A lower bound from overlapping impurity models for an 11-site piece of the triangular lattice in the attractive Hubbard model

The sites, with one orbital each, lie on a triangular grid:

 1   2           3
   4   5   6   7   8
         9  10
              11

The 16 nearest-neighbour bonds are 1–2, 4–5–6–7–8, 9–10–11, 1–4, 2–4, 2–5, 3–7, 3–8, 5–9, 6–9, 6–10 and 7–10. The Hamiltonian is H = −t Σ hᵢⱼ + U Σ nᵢ↑nᵢ↓, where hᵢⱼ = Σσ (c†ᵢσ cⱼσ + h.c.) hops along a bond. Here t = 1 and U = −3, so energies are in units of t.

We bound E₀, the lowest energy of this finite lattice model with nine electrons, by writing H as small impurity models plus free electrons.

Bounds are rounded outwards (lower ones down, upper ones up, after a tiny safety margin that can shift even round values). Gaps and their percentages come from the printed numbers.

The one-electron levels are −3.305, −2.469, −1.650, −0.634, 0.232, 0.628, 1 (twice), 1.225, 1.889 and 2.084, so nine free electrons leave an open shell, with one in the orbital at 0.232. The best determinant found gives −21.874 and a Lanczos vector of spin 1/2 over 152,460 determinants gives E₀ ≤ −22.864. The difference, 0.990, serves as the correlation energy.

Let P be the spin-summed density matrix of free electrons at a temperature τ. For τ = 0.7, the best of seven tried for single sites, the chemical potential is −0.25 and the occupations, each rounded from its full value, are 1.98, 1.92, 1.76, 1.27, 0.67, 0.45, 0.29 (×2), 0.22, 0.09 and 0.07. In P, site i is tied to just one other orbital, its bath fᵢ ∝ Σ Pᵢⱼcⱼ over j ≠ i. Since −3n↑n↓ = −1.5(n − 1)² − 1.5(n − 1), we take from H, for each site, the two-orbital piece −1.5(nᵢ − 1)² − vΣσ(c†ᵢσfᵢσ + h.c.) + a(nᵢ − 1) + b(Σσ f†ᵢσfᵢσ − 1), with fᵢ normalized. What remains has no interaction, and the lowest energies of all the parts add up to a lower bound, although the fᵢ overlap. A piece's lowest energy is taken over all electron numbers. Below, fᵢ is row i of 100P, rounded and without its smallest entries, for the first of the equivalent sites; v, a and b are tuned; and the slack is the piece's mean in the symmetry-averaged trial state less its bound.

sites | fᵢ ∝ | v | a | b | energy ≥ | slack
1 | 45c₂ + 45c₄ − 8c₉ − 7c₆ | 0.43 | −0.14 | −0.19 | −1.8964 | 0.211
2, 4 | 49c₄ + 45c₁ + 37c₅ − 5c₁₀ − 3c₉ | 0.68 | 0.04 | −0.16 | −2.3386 | 0.080
3, 8 | 53c₈ + 46c₇ − 7c₉ − 4c₁₀ − 4c₁₁ − 3c₅ − 3c₆ | 0.59 | 0.01 | −0.07 | −2.1557 | 0.108
5 | 40c₉ + 37c₂ + 37c₄ + 36c₆ − 8c₁₁ − 5c₇ − 3c₃ − 3c₈ − 3c₁₀ | 0.56 | −0.13 | −0.19 | −2.1026 | 0.272
6 | 44c₉ + 39c₁₀ + 36c₅ + 34c₇ − 7c₁ − 4c₁₁ − 3c₃ − 3c₈ | 0.68 | −0.2 | −0.36 | −2.3262 | 0.144
7 | 46c₃ + 46c₈ + 35c₁₀ + 34c₆ − 5c₅ | 0.62 | −0.31 | −0.4 | −2.2101 | 0.181
9 | 44c₆ + 40c₅ + 35c₁₀ − 8c₁ − 7c₃ − 7c₈ − 3c₂ − 3c₄ | 0.51 | 0 | −0.08 | −2.0258 | 0.126
10 | 47c₁₁ + 39c₆ + 35c₇ + 35c₉ − 5c₂ − 5c₄ − 4c₃ − 4c₈ − 3c₅ | 0.75 | −0.05 | −0.15 | −2.4348 | 0.180
11 | 47c₁₀ − 8c₅ − 4c₃ − 4c₆ − 4c₈ | 0.34 | −0.15 | −0.11 | −1.7676 | 0.117

The 11 pieces add up to at least −23.7521. H's one-body matrix less theirs has eigenvalues e = −0.771, −0.161, 0.144, 0.147, 0.149 (twice), 0.153, 0.224, 0.492, 1.125 and 1.169, and the remainder is Σ e(n − 1) over those orbitals, plus (U/2)(9 − 11) = 3. With 9 electrons Σ e(n − 1) is at least −3.954, so E₀ ≥ 3 − 3.954 − 23.7521 = −24.7061. The 11 pieces' slacks add up to 1.607, which is 87% of the 1.8421 between this and the upper bound.

With P unrounded, τ sets how far the baths reach. A piece can also be a bond with its baths (orthogonalized to it and each other), any one-body terms and tuned shares of U. Each bound is found and verified in about 0.1 s for sites and 1.2 s for bonds, and gaps are shares of the correlation energy.

τ | neighbours' share of Σ Pᵢⱼ², i ≠ j | E₀ ≥ from 11 sites | gap | E₀ ≥ from 16 bonds | gap
0.1 | 91% | −25.045 | 220% | −24.005 | 115%
0.2 | 92% | −24.866 | 202% | −23.973 | 112%
0.3 | 94% | −24.768 | 192% | −23.944 | 109%
0.5 | 96% | −24.696 | 185% | −23.889 | 104%
0.7 | 98% | −24.695 | 185% | −23.859 | 101%
1 | 99% | −24.710 | 186% | −23.843 | 99%
2 | 99.9% | −24.856 | 201% | −23.881 | 103%

Without baths, the bounds and gaps are −29.384 (659%) for sites, −27.166 (435%) for bonds, −25.710 (287%) for triples and −24.595 (175%) for connected sets of four. At best, −23.843 ≤ E₀ ≤ −22.864. At other U, the best of those temperatures give:

U | best determinant | E₀ ≤ | τ | E₀ ≥ from sites | gap | τ | E₀ ≥ from bonds | gap
−0.5 | −16.8311 | −16.8637 | 0.3 | −17.1781 | 964% | 0.1 | −16.9886 | 383%
−1 | −17.794 | −17.921 | 0.3 | −18.523 | 474% | 0.1 | −18.208 | 226%
−2 | −19.784 | −20.256 | 0.3 | −21.477 | 259% | 0.5 | −20.913 | 139%
−4 | −24.212 | −25.716 | 1 | −28.087 | 158% | 1 | −27.016 | 86%
−8 | −37.119 | −38.902 | 2 | −42.871 | 223% | 2 | −41.534 | 148%